Young-diagram inequalities for an SU(3) strip with two sites, two triangles and two squares per cell

For each n ∈ ℤ, the sites aₙ and bₙ have three states (colours), P swaps two sites, and

H = Σₙ [2 [P(aₙ, bₙ) + P(aₙ, bₙ₊₁) + P(bₙ, aₙ₊₂) + P(bₙ, bₙ₊₂)] + P(aₙ, aₙ₊₁)].

Bound the ground-state energy per cell, e, in exact rationals.

Bounds and percentage ranges are rounded outwards (lower ends down, upper ends up), but values after ≈ are rounded to the nearest. The gap and percentages come from the printed bounds.

Averaged over n, let x = ⟨P(aₙ, bₙ)⟩, y = ⟨P(aₙ, aₙ₊₁)⟩, z = ⟨P(aₙ, bₙ₊₁)⟩, u = ⟨P(bₙ, aₙ₊₂)⟩ and v = ⟨P(bₙ, bₙ₊₂)⟩, so that e = 2x + y + 2z + 2u + 2v. A block here is two groups of sites, with one coupling inside each and one between them. The sum P(A) of all swaps in a group equals Σ(column − row) over the boxes of its Young diagram, which has at most three rows and is written by row lengths. The swaps across are P(A; B) = P(A ∪ B) − P(A) − P(B), and α⊗β → γ gives the diagrams of A, B and A ∪ B. A block's lowest level is a linear inequality on the means, and a linear program combines these.

Single bonds give x ≥ −1, y ≥ −1, z ≥ −1, u ≥ −1 and v ≥ −1, so e ≥ −2 − 1 − 2 − 2 − 2 = −9. Such blocks of three gain nothing in x, y, z, u and v alone.

Blocks of four sites:
- P(a₁, b₃; b₁, a₂) is least for [11]⊗[2] → [211], at −2 + 1 − 1 = −2, tied with [2]⊗[11] → [211] and [2]⊗[2] → [22], so x + y + z + v ≥ −2 (the last optimum had −4).
- P(a₁, a₂, a₄; b₂) is least for [21]⊗[1] → [211], at −2 − 0 = −2, so x + z + u ≥ −2 (was −3).
- P(a₁, a₃, b₃; b₁) is least for [21]⊗[1] → [211], at −2 − 0 = −2, so x + u + v ≥ −2 (was −3).
- P(b₁, a₃, b₅; b₃) is least for [21]⊗[1] → [211], at −2 − 0 = −2, so x + 2v ≥ −2 (was −3).
- P(b₁, a₂; a₃, b₃) is least for [11]⊗[2] → [211], at −2 + 1 − 1 = −2, tied with [2]⊗[11] → [211] and [2]⊗[2] → [22], so y + z + u + v ≥ −2 (was −4).
Then e = (1/3)(x + y + z + v) + (x + z + u) + (1/3)(x + u + v) + (1/3)(x + 2v) + (2/3)(y + z + u + v) ≥ −2/3 − 2 − 2/3 − 2/3 − 4/3 = −16/3 ≈ −5.3333. An optimal point is x = −2/3, y = 0, z = −2/3, u = −2/3, v = −2/3.

Blocks of up to five sites:
- P(a₁, a₃; b₁, a₂) is least for [11]⊗[2] → [211], at −2 + 1 − 1 = −2, tied with [2]⊗[11] → [211] and [2]⊗[2] → [22], so x + 2y + u ≥ −2.
- P(a₁, a₂, a₄, b₄; b₂) is least for [22]⊗[1] → [221], at −2 − 0 = −2, tied with [31]⊗[1] → [311], so x + z + u + v ≥ −2 (was −8/3).
Then e = (1/4)(x + y + z + v) + (1/4)(x + 2y + u) + (3/2)(x + z + u + v) + (1/4)(y + z + u + v) ≥ −1/2 − 1/2 − 3 − 1/2 = −9/2 = −4.5. An optimal point is x = −1/2, y = −1/2, z = −1/2, u = −1/2, v = −1/2.

Blocks of six sites:
- P(b₁, a₂, b₃, a₄, b₄; a₃) is least for [32]⊗[1] → [321], at 0 − 2 = −2, tied with [41]⊗[1] → [411], so x + 2y + z + u ≥ −2 (was −5/2).
- P(b₁, a₂, a₃, a₅, b₅; b₃) is least for [32]⊗[1] → [321], at 0 − 2 = −2, tied with [41]⊗[1] → [411], so x + z + u + 2v ≥ −2 (was −5/2).
Then e = (1/2)(x + 2y + z + u) + (x + z + u + v) + (1/2)(x + z + u + 2v) ≥ −1 − 2 − 1 = −4. An optimal point is x = −1/2, y = 0, z = −1, u = −1/2, v = 0.

All two-group blocks of up to six among nine consecutive sites (ordered a₁, b₁, a₂, …), with 16 unknowns, give e ≥ −3.9362 from 16 inequalities, a separate certificate that is not printed.

From above, take products of antisymmetrized blocks. A swap is −1 inside one, and between blocks its mean is the chance of equal colours. Periods of 1, 2, 3 and 4 cells were searched.
- Single sites, repeated every three cells: give colour 1 to a₁, b₃, colour 2 to b₁, a₂ and colour 3 to b₂, a₃. Then x = 0, y = 0, z = 0, u = 0 and v = 0, so e ≤ 0.
- Pairs, repeated every three cells: antisymmetrize b₁a₃ in colours {1, 2} and a₂b₂ in colours {1, 2}; give colour 3 to a₁, b₃. Then x = (2×0 − 1)/3 = −1/3, y = (2×0 + 1/2)/3 = 1/6, z = (2×0 + 1/2)/3 = 1/6, u = (−1 + 2×0)/3 = −1/3 and v = (2×0 + 1/2)/3 = 1/6, so e ≤ −1/2 = −0.5.
- Up to three sites, repeated every three cells: antisymmetrize a₁a₂b₂ in a singlet and b₁a₃b₃ in a singlet. Then x = (1/3 − 2×1)/3 = −5/9, y = (−1 + 2×1/3)/3 = −1/9, z = (−1 + 2×1/3)/3 = −1/9, u = (−1 + 2×1/3)/3 = −1/9 and v = (−1 + 2×1/3)/3 = −1/9, so e ≤ −17/9 ≈ −1.8889.

Numerically, weighted clusters of 9 sites certify e ≥ −3.462 (1 s), and a matrix-product state of bond dimension 32 certifies e ≤ −2.886 (3 s). The gap between the rational bounds −3.9362 (from all two-group blocks) and −17/9 is 2.05, about 35% of the best upper bound's depth below the infinite-temperature energy of 3. By the numerical bounds, the rational lower bound's own error is 23 to 52% of that gap.

The matrix-product state has x = −0.634, y = −0.233, z = −0.322, u = −0.169 and v = −0.202 (uncertified).

With coupling J on the x, z, u and v bonds, e = Jx + y + Jz + Ju + Jv. Leaving out the uncoupled pairs, the inequalities above give:

J | optimal x, y, z, u, v | e ≥
0 to 1 | 0, −1, 0, 0, −1 | −1 − J
1 to 4 | −1/2, 0, −1, −1/2, 0 | −2J